Making a bootstrap see the offset charge of a loop of three Josephson junctions

Superconducting islands 1 and 2 and the ground, 0, are joined by the junctions 1–0 (area 0.75), 1–2 (area 0.5, two pairs at a time, flux phase π) and 2–0. A junction of the default area, 1, has capacitance C and Josephson energy 0.25, in units of e²/2C. A further capacitance 2C joins 1–2. H = 4(n − g)ᵀc⁻¹(n − g) + V, where c is the capacitance matrix in units of C, nⱼ = −i ∂/∂φⱼ counts Cooper pairs, with no cut-off, the offset charges are g = (0.5, 0.5), and
  V = −0.1875 cos φ₁ − 0.25 cos φ₂ + 0.125 cos(2φ₁ − 2φ₂).
Bound the ground energy E₀.

Bounds, including those on the charging energy, ε and the shift, are rounded outwards (lower ones down, upper ones up). Gaps and percentages come from the printed numbers.

Here c = [3.25, −2.5; −2.5, 3.5], so the charging energy at g = 0 is (112n₁² + 160n₁n₂ + 104n₂²)/41. With the offsets it is (112n₁² + 160n₁n₂ + 104n₂² − 192n₁ − 184n₂ + 94)/41. With uⱼ = exp(iφⱼ), n − g has the same commutators as n, so squares alone can't prove more than the ground energy at g = 0. But charges are integers, which makes each of these products P nonnegative:
  n₁(n₁ − 1), n₂(n₂ − 1), (n₁ + n₂ − 1)(n₁ + n₂ − 2), (n₁ − n₂)(n₁ − n₂ − 1)

Subtracting
  0.7n₁(n₁ − 1) + 0.5n₂(n₂ − 1)
leaves the charging energy (833n₁² + 1600n₁n₂ + 835n₂² − 1633n₁ − 1635n₂ + 940)/410, which is at least 0.3 for all real n. Its offset can only raise the energy, so E₀ ≥ 0.3 + min ε, where ε is the local energy of any exp F under (833n₁² + 1600n₁n₂ + 835n₂²)/410 + V. Take
  F = 0.08 cos φ₁ + 0.11 cos φ₂ − 0.15 cos(2φ₁ − 2φ₂)
  ∂₁F = −0.08 sin φ₁ + 0.3 sin(2φ₁ − 2φ₂)
  ∂₂F = −0.11 sin φ₂ − 0.3 sin(2φ₁ − 2φ₂)
  ε = (−215547 − 204700 cos φ₁ − 213000 cos φ₂ + 53312 cos 2φ₁ + 140800 cos(φ₁ + φ₂) − 140800 cos(φ₁ − φ₂) + 101035 cos 2φ₂ + 23100 cos(2φ₁ − φ₂) + 15840 cos(φ₁ − 2φ₂) + 209000 cos(2φ₁ − 2φ₂) − 15840 cos(3φ₁ − 2φ₂) − 23100 cos(2φ₁ − 3φ₂) + 61200 cos(4φ₁ − 4φ₂))/8200000
A sum of squares proves ε ≥ −0.088, so E₀ ≥ 0.212. On the charge states (0, 0), (0, 1), (1, −1), (1, 0), (1, 1),
  H = [94/41, −0.125, 0, −0.09375, 0; −0.125, 14/41, 0, 0, −0.09375; 0, 0, 142/41, −0.125, 0; −0.09375, 0, −0.125, 14/41, −0.125; 0, −0.09375, 0, −0.125, 94/41],
and the vector (0.1, 0.81, 0.04, 1, 0.1) gives E₀ ≤ 0.315.

Level L imposes ⟨O†O⟩ ≥ 0 on products of up to L of V's exponentials, or up to L − 1 and one charge, and ⟨O†PO⟩ ≥ 0 on products of up to L − 1. The duals are checked exactly. The gap is the distance to the best upper bound, relative to the shift E₀(g) − E₀(0) ≈ 0.329.

L | free moments | lower bound without P | with P | gap | seconds
1 | 23 | −0.06 | 0.20 | 0.33 | 0.03
2 | 138 | −0.0203 | 0.3006 | 0.024 | 1

A trial state with all |nⱼ| ≤ 15 gives E₀ ≤ 0.3084. At g = 0, the last bound without P and a similar trial state put E₀(0) in [−0.0203, −0.0201], so the shift lies in [0.3207, 0.3287].

kept at level 2 (selected cases) | lower bound | part of the full gain
no P | −0.0203 | 0%
only ⟨P⟩ ≥ 0 | 0.2723 | 91.2%
only single islands' P | 0.3006 | 100%
only P = n₁(n₁ − 1) | 0.2703 | 90.6%
only P = n₂(n₂ − 1) | 0.2461 | 83.0%
only P = (n₁ + n₂ − 1)(n₁ + n₂ − 2) | −0.0203 | 0%
everything | 0.3006 | 100%

The last optimum without P has ⟨n⟩ = g, and its least ⟨P⟩ is ⟨n₁(n₁ − 1)⟩ = −0.25, which no integer charge allows.

As the first offset varies, with the products P shifted to follow it:

g₁ | E₀, from level 2 and a trial state
0 | [0.49196, 0.49273]
0.1 | [0.41527, 0.41564]
0.2 | [0.32054, 0.32087]
0.3 | [0.26857, 0.26881]
0.4 | [0.26705, 0.26732]